Casimir bounds for Cu₄Ni as a fan of 3 triangles

Sites 1, 2, 4, 5 are Cu²⁺ (s = 1/2); site 3 is Ni²⁺ (s = 1). H = Σ J Sᵢ·Sⱼ over 7 bonds (model values, cm⁻¹):
J = 20 on 2–3, 3–4, 3–5
J = −20 on 1–2
J = 10 on 1–5, 2–5, 4–5
Bound E₀, the lowest of its 48 energies, by splitting H into solvable pieces.

Bounds are rounded outwards (lower ones down, upper ones up). Gaps, the slack and its shares come from the printed numbers.

If H is a sum of pieces, E₀ is at least the sum of their lowest eigenvalues. S(A) sums the spins on the sites A, so S(A)² = Σ s(s+1) + 2Σ Sᵢ·Sⱼ. Two such spins of sizes a and b, coupled to c (written a ⊗ b → c), have S(A)·S(B) = [c(c+1) − a(a+1) − b(b+1)]/2.

Minimizing each bond, E₀ ≥ −20×(1/2)×(1/2) − 3×10×(1/2)×(1/2 + 1) − 3×20×(1/2)×(1 + 1) = −87.5. That would need S₅·S(1,2,3,4) = −3×0.75 − 1 = −3.25, below its minimum −1.75.

A star is a site with some of its neighbours. A linear program shares the couplings among stars:
  20 S₃·S(2,4,5) ≥ −20×1×(3/2 + 1) = −50
  10 S₅·S(1,2,4) ≥ −10×(1/2)×(3/2 + 1) = −12.5
  −20 S₁·S₂ ≥ −20×(1/2)×(1/2) = −5
So E₀ ≥ −50 − 12.5 − 5 = −67.5. Triangles such as S(1,2,5)² gain nothing. Bicliques such as S(1,3)·S(2,5) gain nothing.

S(A)², S(B)² and S(A)·S(B) commute, so mixed pieces are solvable too, bonded or not:
  −(20/3) S(1,5)·S(2,4) + (10/3) S(1,5)² is least at 1 ⊗ 1 → 2: −(20/3)×1 + (10/3)×2 = 0
  −(20/3) S₂·S(1,4,5) + (5/3) S(1,4,5)² is least at 1/2 ⊗ 1/2 → 1: −(20/3)×(1/4) + (5/3)×(3/4) = −5/12
  10 S(2,3,4,5)² ≥ 10×(1/2)×(3/2) = 15/2
  −(20/3) S₂·S(1,4) + (5/3) S(1,4)² is least at 1/2 ⊗ 1 → 3/2: −(20/3)×(1/2) + (5/3)×2 = 0
  −(20/3) S₄·S(2,5) + (5/3) S(2,5)² is least at 1/2 ⊗ 1 → 3/2: −(20/3)×(1/2) + (5/3)×2 = 0
Pairs in several pieces get their full J: −3×20/3 = −20 on 1–2; 2×10/3 − 20/3 = 0 on 1–4; 20/3 + 10/3 = 10 on 1–5; 20 − 3×20/3 = 0 on 2–4; 20 + 10/3 − 2×20/3 = 10 on 2–5, 4–5. Subtract the squares' s(s+1) terms, (145/3)×(3/4) + 10×2 = 225/4. So E₀ ≥ −5/12 + 15/2 − 225/4 = −295/6.

Any state's mean energy bounds E₀ from above. A collinear state with 3 down frustrates 1–5, 2–5, 4–5 and gives −3×10 − 5 + 3×2.5 = −27.5. In a coupled state Sᵢ acts as gᵢS(A) (projection theorem), with g = 1 at first. Joining A to B adds the energy K times the product S(A)·S(B), where K = Σ J gᵢgⱼ over the bonds between them:
  Align S(2,4) to 1: g = 1/2.
  S(2,4) with S₃, 1 ⊗ 1 → 0: product (0 − 2 − 2)/2 = −2, K = 2×20×(1/2) = 20, energy −40.
  S₁ with S₅, 1/2 ⊗ 1/2 → 0: product (0 − 0.75 − 0.75)/2 = −0.75, K = 10, energy −7.5.
So E₀ ≤ −40 − 7.5 = −47.5, with S = 0.

method | certified E₀ | relative gap to −48.377
7 bonds | ≥ −87.500 | 81%
+ 21 stars | ≥ −67.500 | 40%
+ 3 triangles | ≥ −67.500 | 40%
+ 2 bicliques | ≥ −67.500 | 40%
5 pieces as above | ≥ −49.167 | 1.6%
SDP, ⟨O†O⟩ ≥ 0 for O linear in the spins (10 moments, <0.1 s) | ≥ −72.050 | 49%
SDP, O quadratic (31 moments, <0.1 s) | ≥ −48.849 | 0.98%
collinear | ≤ −27.500 | 43%
coupled | ≤ −47.500 | 1.8%
diagonalization (blocks ≤ 6, <0.1 s) | −48.378 to −48.377 | 0

Uncertified ⟨Sᵢ·Sⱼ⟩ in the ground state (coupled state in brackets): 0.050 (0.000) on 1–2, −0.717 (−0.750) on 1–5, −0.983 (−1.000) on 2–3, −0.038 (0.000) on 2–5, −0.954 (−1.000) on 3–4, −0.113 (0.000) on 3–5, 0.118 (0.000) on 4–5. The last split's slack, −48.377 + 49.167 = 0.79, divides among its pieces by how far their means in that state (from unrounded correlations) exceed their minima:
piece | mean | minimum | share
−(20/3) S₂·S(1,4) + (5/3) S(1,4)² | 0.25 | 0 | 32%
−(20/3) S(1,5)·S(2,4) + (10/3) S(1,5)² | 0.244 | 0 | 31%
−(20/3) S₂·S(1,4,5) + (5/3) S(1,4,5)² | −0.244 | −5/12 | 22%
−(20/3) S₄·S(2,5) + (5/3) S(2,5)² | 0.122 | 0 | 15%
10 S(2,3,4,5)² | 7.5 | 7.5 | 0%

Diagonalization finds S = 0 for the ground state. It puts other total spins, led by 1, above −47.416, so at least 0.961 cm⁻¹ higher.